Weighted cluster bounds for the Kondo–Hubbard model on the chain at n = 3/5

Spin-½ electrons move on an infinite one-dimensional lattice. Each site i also has a localized spin ½, labelled i′. The bonds are j–(j+1). Each site has two bonds.

  H = −Σ_bonds t T_ij + Σ_sites [U d_i + J_K S_i·S_i′],

with T_ij = Σ_σ (c†_iσ c_jσ + h.c.), n_i = n_i↑ + n_i↓, d_i = n_i↑ n_i↓ and S_i the spin at i. Here t = 1, U = 6 and J_K = −8. There are n = 3/5 electrons per site, and e is the ground-state energy per site. How well do clusters of 2 to 5 sites, and stars, bound e from below?

Bounds are rounded outwards (lower ones down, upper ones up), and levels are rounded down unless marked “about”. Unless stated otherwise, gaps and percentages come from the printed numbers.

Single bonds. Sharing each site's terms equally among its bonds writes H as a sum of two-site operators h.
  1 per cell: h = −T_12 − 4(S_1·S_1′ + S_2·S_2′) + 3(d_1 + d_2). With N = 0 to 4 electrons the lowest levels are 0, −2, −2.5520, 1 and 6.
A bond holds N = 6/5 on average, and the cheapest mixture has N = 1 and 2, with weights 4/5 and 1/5, so e ≥ 4/5 × (−2) + 1/5 × (−2.552) = −2.1104.

Stars. Give each site its own terms, with μ = −1.8, and half of each of its bonds. Its neighbours then enter through a single orbital 2, with hopping ½√(Σt²).
  Σt² = 2 × 1², so h = −√0.5 T_12 − 8 S_1·S_1′ + 6 d_1 + 1.8 n_1, with lowest levels 0, −0.1 − 0.1√51 ≥ −0.8142, −1.0264, 4.7 − 0.1√2451 ≥ −0.2508 and 9.6 for N = 0 to 4.
So e ≥ −1.0264 − 1.8 × 0.6 = −2.1064.

Upper bounds come from trial states. Uncorrelated sites, filled at random so as to minimize just the on-site terms, have energy −1.2. A Fermi sea among frozen local spins (a net spin of 0.80 per site) gives e ≤ −1.8054. Matrix-product states of bond dimension 16, 40 and 100 give e ≤ −1.8081, −1.8112 and −1.8120. A gap is the distance from a lower bound to −1.8120, relative to the energy −1.2 + 1.8120 = 0.6120 gained over the uncorrelated sites.

Anderson's clusters. Averaging a ground state over the lattice's symmetries keeps its energy and gives equivalent terms equal means. So if a cluster operator h has the same total coefficient, for each type of term, as one cell of H − μ Σ n_i, then e − 0.6μ = ⟨h⟩, which is at least the lowest level λ of h over all sectors of particle number and Sᶻ. Each bound has its own best μ, and a cluster's means refer to a mixture of the lowest states of h with the right density. The table gives the lower bound on e when each total is shared equally, and when the shares are optimized.
row | sites | bonds | largest sector | equal weights | optimized | gap | seconds
(a) | 0 1 2 | 2 | 56 | −1.9501 | −1.9289 | 19% | <0.1
(b) | 0 1 2 3 | 3 | 346 | −1.9019 | −1.8735 | 10% | 0.2
(c) | 0 1 2 3 4 | 4 | 2252 | −1.9033 | −1.8599 | 7.8% | 3
With equal weights (c) loses to some smaller cluster. Optimized, (b) with 4 sites beats every equal-weight row.

Number the sites as listed, from 1. Row (a) has bonds 12 23. Its optimized weights, at μ = −2.01, round to
  h = −(T_12 + T_23)/2 − 2.41(S_1·S_1′ + S_3·S_3′)/2 − 5.59 S_2·S_2′ + 3.32(d_1 + d_3)/2 + 2.68 d_2 + 0.68(n_1 + n_3)/2 + 1.33 n_2.
With 0, 1, 2, … electrons the lowest levels are about 0.00, −0.723, −0.723, −0.35, 1.90, 4.46, 10.02. The proved minimum gives e ≥ −0.7235 − 2.01 × 0.6 = −1.9295. A separate certificate, not shown, has less rounded coefficients, and its own minimum over all particle numbers gives −1.9289.

Row (b) has bonds 12 23 34. Its optimized weights, at μ = −1.56, round to
  h = −0.54(T_12 + T_34)/2 − 0.46 T_23 − 0.89(S_1·S_1′ + S_4·S_4′)/2 − 7.11(S_2·S_2′ + S_3·S_3′)/2 + 2.14(d_1 + d_4)/2 + 3.86(d_2 + d_3)/2 + 0.12(n_1 + n_4)/2 + 1.44(n_2 + n_3)/2.
The levels are about 0.00, −0.74, −0.938, −0.937, −0.75, 0.52, 1.82, 5.10, 9.12. The proved minimum gives e ≥ −0.9380 − 1.56 × 0.6 = −1.8740. A separate certificate with less rounded coefficients gives −1.8735.

Row (c) has bonds 12 23 34 45. In its certificate, at μ = −1.57, h is the sum over rows of the coefficient times the average of the operators.
operators | equal share | mean at equal shares (uncertified) | optimized coefficient, rounded
T_ij, total −1:
  T_12, T_45 | 1/2 | 0.89 | −0.28
  T_23, T_34 | 1/2 | 0.66 | −0.72
S_i·S_i′, total −8:
  S_1·S_1′, S_5·S_5′ | 2/5 | 0.15 | −0.38
  S_2·S_2′, S_4·S_4′ | 2/5 | 0.13 | −4.21
  S_3·S_3′ | 1/5 | 0.17 | −3.41
d_i, total 6:
  d_1, d_5 | 2/5 | 0.002 | 0.67
  d_2, d_4 | 2/5 | 0.01 | 3.12
  d_3 | 1/5 | 0.01 | 2.21
n_i, total 1.57:
  n_1, n_5 | 2/5 | 0.61 | 0.05
  n_2, n_4 | 2/5 | 0.55 | 0.83
  n_3 | 1/5 | 0.69 | 0.69
The levels are about 0.00, −0.66, −0.875, −0.918, −0.909, −0.73, −0.30, 0.17, 2.60, 5.21, 9.14. The proved minimum gives e ≥ −0.9179 − 1.57 × 0.6 = −1.8599. Equal weights let ⟨T_12⟩ exceed ⟨T_23⟩ by 0.23, and the optimum brings both to about 0.72.

Reweighting (c) gains 0.0434, or 48% of its gap at equal weights. By the unrounded bounds of separate runs, reweighting only T_ij gives 38% of that gain, only S_i·S_i′ gives 17%, only d_i gives 16% and only n_i gives 14%. Reweighting all but T_ij gives 39%, all but S_i·S_i′ gives 88%, all but d_i gives 87% and all but n_i gives 91%.

The gap 0.0479 of (c) splits among the terms of H by the difference of their uncertified means:
term | coefficient per site | mean in the bound | in the best trial state | part of the gap
T_ij | −1 | 0.71924 | 0.66359 | 0.056
S_i·S_i′ | −8 | 0.14626 | 0.14670 | −0.004
d_i | 6 | 0.00492 | 0.00418 | −0.004

Result: −1.8599 ≤ e ≤ −1.8120, a gap of 7.8%. The lower bound comes from row (c), as worked above. The best mean-field energy found, −1.8054, is too high by 0.0066 to 0.0545.